A sum of squares for a multi-spin Ising model in a transverse field on an infinite decorated chain of four sites per cell

Each site has a spin ½ with Pauli matrices X, Y, Z, and a string is a product of these. H is the sum of h over all shifts of the site numbers by multiples of 4. Enclose the ground-state energy per cell, e₀, for
  (a) h = Z₂Z₄Z₆ + 3Z₄Z₅Z₆ − X₁ − 2X₂ − 2X₃ − 2X₄
  (b) h = Z₂Z₄Z₆ + 3Z₄Z₅Z₆ − 5X₁ − 2X₂ − 2X₃ − 2X₄
  (c) h = Z₂Z₄Z₆ − Z₄Z₅Z₆ − X₁ − X₂ − X₃ − X₄

Bounds are rounded outwards (lower ones down, upper ones up). Unless stated otherwise, percentages come from the rounded numbers as printed.

(a) Giving each term its own lowest eigenvalue, e₀ ≥ −11. The aim is to write the energy as a constant plus squares A†A, whose means cannot be negative. H is unchanged by shifts. Average the ground state over them, and write ≃ between operators that then have equal means. In A†A, two strings with real coefficients leave a cross term only if they commute, and a relative factor i reverses that. Take
  A₁ = 2 − 2X₅ + iZ₄Y₅Z₆ − Z₂Z₅
    A₁†A₁ = 10 − 8X₅ − 4Z₂Z₅ + 4Z₄Z₅Z₆ − 2Z₂Z₄X₅Z₆ ≃ 10 − 8X₁ − 4Z₂Z₅ + 4Z₄Z₅Z₆ − 2Z₂Z₄X₅Z₆
  A₂ = 4 + Z₂Z₄Z₆ + 2Z₄Z₅Z₆ − X₄ − 2X₆
    A₂² = 26 + 8Z₂Z₄Z₆ + 16Z₄Z₅Z₆ − 8X₄ − 16X₆ + 4Z₂Z₅ + 4X₄X₆ ≃ 26 + 8Z₂Z₄Z₆ + 16Z₄Z₅Z₆ − 8X₄ − 16X₂ + 4Z₂Z₅ + 4X₄X₆
  A₃ = 5Z₂Z₄Z₆ + X₅ − 4iZ₂Y₄Z₆ + 2Z₂Z₅
    A₃†A₃ = 46 + 10Z₂Z₄X₅Z₆ − 40X₄ + 20Z₄Z₅Z₆
Let W = 5A₁†A₁ + 5A₂² + A₃†A₃, and compare it with the energy term by term:
operator | coefficient in W | in 40h
Z₂Z₄Z₆ | 5·8 = 40 | 40
Z₄Z₅Z₆ | 5·4 + 5·16 + 20 = 120 | 120
X₁ | 5·(−8) = −40 | −40
X₂ | 5·(−16) = −80 | −80
X₃ | 0 | −80
X₄ | 5·(−8) − 40 = −80 | −80
Z₂Z₅ | 5·(−4) + 5·4 = 0 | 0
Z₂Z₄X₅Z₆ | 5·(−2) + 10 = 0 | 0
X₄X₆ | 5·4 = 20 | 0
1 | 5·10 + 5·26 + 46 = 226 | 0
So 40h ≃ W − 226 − 80X₃ − 20X₄X₆. As ⟨W⟩ ≥ 0 and no string's mean exceeds 1 in size, e₀ ≥ (−226 − 80 − 20)/40 = −8.15.

For an upper bound, take these blocks side by side (unnormalized, with Z = 1 on ↑), repeated every four sites:
  |↑⟩ + |↓⟩ on site 3, with ⟨X₃⟩ = 1
  3|↑↑↑⟩ + 5|↑↑↓⟩ + 5|↑↓↑⟩ + 3|↑↓↓⟩ + 5|↓↑↑⟩ + 3|↓↑↓⟩ + 3|↓↓↑⟩ + 5|↓↓↓⟩ on sites 4, 5 and 6, with ⟨X₄⟩ = ⟨X₅⟩ = ⟨X₆⟩ = 15/17, ⟨Z₆⟩ = ⟨Z₄Z₆⟩ = 0, ⟨Z₄Z₅Z₆⟩ = −8/17
A term's mean is the product of its parts' means in the blocks. This gives ⟨h⟩ = 3·(−8/17) − 15/17 − 2·(15/17) − 2 − 2·(15/17) = −133/17 ≤ −7.8235.

Hence −8.15 ≤ e₀ ≤ −7.8235, a gap of 4.2% of the trial energy's depth below the spectrum's mean (at 0). A ring of 12 sites gives −7.961 (uncertified). Of the unrounded lower bound's slack in that ring, in shares rounded to add up, the squares in turn hold 33%, 45%, 9%, and the leftover terms 13%.

(b) Term by term, e₀ ≥ −15. Average as before. Take
  A₁ = Z₂Z₄Z₆ − 10Z₄Z₅Z₆ − 2X₅ + 10iZ₄Y₅Z₆
    A₁†A₁ = 205 − 20Z₂Z₅ − 4Z₂Z₄X₅Z₆ − 200X₅ + 40Z₄Z₅Z₆ ≃ 205 − 20Z₂Z₅ − 4Z₂Z₄X₅Z₆ − 200X₁ + 40Z₄Z₅Z₆
  A₂ = 4 + Z₂Z₄Z₆ + 2Z₄Z₅Z₆ − 2X₄ − 2X₆
    A₂² = 29 + 8Z₂Z₄Z₆ + 16Z₄Z₅Z₆ − 16X₄ − 16X₆ + 4Z₂Z₅ + 8X₄X₆ ≃ 29 + 8Z₂Z₄Z₆ + 16Z₄Z₅Z₆ − 16X₄ − 16X₂ + 4Z₂Z₅ + 8X₄X₆
Let W = A₁†A₁ + 5A₂²:
operator | in W | in 40h
Z₂Z₄Z₆ | 5·8 = 40 | 40
Z₄Z₅Z₆ | 40 + 5·16 = 120 | 120
X₁ | −200 | −200
X₂ | 5·(−16) = −80 | −80
X₃ | 0 | −80
X₄ | 5·(−16) = −80 | −80
Z₂Z₅ | −20 + 5·4 = 0 | 0
Z₂Z₄X₅Z₆ | −4 | 0
X₄X₆ | 5·8 = 40 | 0
1 | 205 + 5·29 = 350 | 0
So 40h ≃ W − 350 − 80X₃ + 4Z₂Z₄X₅Z₆ − 40X₄X₆. Thus e₀ ≥ (−350 − 80 − 4 − 40)/40 = −11.85.

For an upper bound, take these blocks side by side, repeated every four sites:
  |↑⟩ + |↓⟩ on site 3, with ⟨X₃⟩ = 1
  3|↑↑↑⟩ + 4|↑↑↓⟩ + 4|↑↓↑⟩ + 3|↑↓↓⟩ + 4|↓↑↑⟩ + 3|↓↑↓⟩ + 3|↓↓↑⟩ + 4|↓↓↓⟩ on sites 4, 5 and 6, with ⟨X₄⟩ = ⟨X₅⟩ = ⟨X₆⟩ = 24/25, ⟨Z₆⟩ = ⟨Z₄Z₆⟩ = 0, ⟨Z₄Z₅Z₆⟩ = −7/25
This gives ⟨h⟩ = 3·(−7/25) − 5·(24/25) − 2·(24/25) − 2 − 2·(24/25) = −11.48.

Hence −11.85 ≤ e₀ ≤ −11.48, a gap of 3.2% of the trial energy's depth below the spectrum's mean (at 0). A ring of 12 sites gives −11.579. The squares hold 17%, 46%, and the leftover terms 37%.

(c) Term by term, e₀ ≥ −6. Average as before. Take
  A₁ = 3 − Z₄Z₅Z₆ − 3X₅ + Z₂Z₅
    A₁² = 20 − 6Z₄Z₅Z₆ − 18X₅ + 6Z₂Z₅ − 2Z₂Z₄Z₆ ≃ 20 − 6Z₄Z₅Z₆ − 18X₁ + 6Z₂Z₅ − 2Z₂Z₄Z₆
  A₂ = 10 + 5Z₂Z₄Z₆ − 3Z₄Z₅Z₆ − 4X₄ − 4X₆
    A₂² = 166 + 100Z₂Z₄Z₆ − 60Z₄Z₅Z₆ − 80X₄ − 80X₆ − 30Z₂Z₅ + 32X₄X₆ ≃ 166 + 100Z₂Z₄Z₆ − 60Z₄Z₅Z₆ − 80X₄ − 80X₂ − 30Z₂Z₅ + 32X₄X₆
Let W = 5A₁² + A₂²:
operator | in W | in 90h
Z₂Z₄Z₆ | 5·(−2) + 100 = 90 | 90
Z₄Z₅Z₆ | 5·(−6) − 60 = −90 | −90
X₁ | 5·(−18) = −90 | −90
X₂ | −80 | −90
X₃ | 0 | −90
X₄ | −80 | −90
Z₂Z₅ | 5·6 − 30 = 0 | 0
X₄X₆ | 32 | 0
1 | 5·20 + 166 = 266 | 0
So 90h ≃ W − 266 − 10X₂ − 90X₃ − 10X₄ − 32X₄X₆. Thus e₀ ≥ (−266 − 10 − 90 − 10 − 32)/90 = −68/15 ≥ −4.5334.

For an upper bound, start from the state with X₁ = X₂ = X₃ = X₄ = 1, repeated every four sites. With c = cos θ and s = sin θ, U = exp(iθG/2) has U†PU = cP + i·sPG if P anticommutes with G. Apply U, with all its repeats, in turn for
  G = Z₂Y₄Z₆, c₁ = 24/25, s₁ = −7/25
  G = Z₄Y₅Z₆, c₂ = 24/25, s₂ = 7/25
Only products of the fixed strings have nonzero means in the starting state, so ⟨Z₂Z₄Z₆⟩ = s₁ = −7/25, ⟨Z₄Z₅Z₆⟩ = s₂ = 7/25, ⟨X₁⟩ = c₂ = 24/25, ⟨X₂⟩ = c₁²c₂ = 13824/15625, ⟨X₃⟩ = 1, ⟨X₄⟩ = c₁c₂ = 576/625. This gives ⟨h⟩ = −7/25 − 7/25 − 24/25 − 13824/15625 − 1 − 576/625 ≤ −4.3263.

Hence −4.5334 ≤ e₀ ≤ −4.3263, a gap of 4.8% of the trial energy's depth below the spectrum's mean (at 0). A ring of 12 sites gives −4.353. The squares hold 17%, 47%, and the leftover terms 36%.